A one-dimensional complex ABC with contact forces

The real line holds one particle A of mass 3 and charge −1, one particle B of mass 5 and charge 1 and one particle C of mass 1 and charge 1. H = Σpᵢ²/2mᵢ + Σgᵢⱼδ(xᵢ − xⱼ) over three pairs (ħ = 1), with the charges' products g(AB) = −1, g(AC) = −1 and g(BC) = 1. Is ABC stable, and where is the bottom E of its spectrum?

Decimal bounds, including those on the margin of stability, are rounded outwards (lower ones down, upper ones up). Percentages come from the printed bounds.

A pair of reduced mass μ has the cusp exp(−κ|x|), with κ = −μg: κ(AB) = 1 × 15/8 = 15/8, κ(AC) = 1 × 3/4 = 3/4 and κ(BC) = −1 × 5/6 = −5/6. So AB is bound at −½ × 15/8 × 1 = −15/16 and AC is bound at −½ × 3/4 × 1 = −3/8.

Hall–Post: the internal kinetic energy is the sum of the pairs' relative ones with weights (mᵢ + mⱼ)/9, and each weight divides that pair's energy. Dropping the BC repulsion leaves E ≥ −(15/16)/(8/9) − (3/8)/(4/9) = −243/128 ≥ −1.8985.

Barta: E is at least the least Hψ/ψ of any positive ψ. The product ψ of the three cusps cancels every δ, and decays in each gap at the rate a = Σκ of the pairs spanning it. With vᵢ = −∂ᵢ ln ψ/mᵢ, the three orderings up to reflection have
ordering | a | v | Hψ/ψ = −Σ½mv²
ABC | 21/8, −1/12 | −7/8, 13/24, −1/12 | −147/128 − 845/1152 − 1/288 = −181/96
ACB | 21/8, 25/24 | −7/8, 19/12, 5/24 | −147/128 − 361/288 − 125/1152 = −241/96
BAC | 25/24, −1/12 | −5/24, 3/8, −1/12 | −125/1152 − 27/128 − 1/288 = −31/96
The least value, in ACB, proves E ≥ −241/96 ≥ −2.5105. The rate between C and AB is −1/12, so ψ is not normalizable and is no trial state.

The v need not be a gradient. Squaring ∂ᵢ + mᵢvᵢ proves E ≥ −max Σ½mv² whenever the separation speeds of two neighbours, before and after their exchange, add up to at least −2g: 2 for AB, 2 for AC and −2 for BC. The optimum rounds to this, with v reversed and negated in mirror images.
ordering | v | Σ½mv²
ABC | −0.68, 0.41, 0 | 1.11385
ACB | −0.43, 1.29, 0 | 1.1094
BAC | −0.44, 0.47, 0.75 | 1.0966
In ABC, for instance, AB has 1.09 + 0.91 = 2 with BAC and BC has −0.41 − 1.29 = −1.7 with ACB. Hence E ≥ −1.11385.

For an upper bound, let the rate in a gap depend freely on the two groups that it separates: a = 2.1 for A–BC, 1.7 for B–AC and 0.13 for C–AB.
ordering | probability, rounded to sum to 1 | v | Σ½mv² | contacts Σga
ABC | 0.4326 | −0.7, 0.394, 0.13 | 1.132 | −2.1 + 0.13 = −1.97
ACB | 0.0331 | −0.7, 0.4, 0.34 | 1.104 | −2.1 + 1.7 = −0.4
BAC | 0.5343 | −0.34, 157/300, 0.13 | 0.7083 | −1.7 − 0.13 = −1.83
The unrounded entries give E ≤ −0.9388, and sums of 3, 8 and 24 such functions give −0.9537, −0.9708 and −0.9724 (0.62 s).

Against E ≤ −0.9724, relative gaps are 95% for Hall–Post, 158% for Barta and 14% for the unrounded v, whose bound is −1.1064 (10 ms). Dropping the BC repulsion lowers that to −1.359. Uncertified, the optimum's multipliers (and the trial state) give probability 0.376 (0.495) to BAC, 0.403 (0.440) to ABC and 0.221 (0.065) to ACB, while ⟨δ⟩ is 1.64 (1.81) for AB, 0.57 (0.29) for AC and under 0.01 (0.15) for BC.

Thresholds are −15/16 for C + AB, −3/8 for B + AC and 0 for A + BC. So ABC is stable, by at least 0.0349 and at most 0.1689, against C + AB.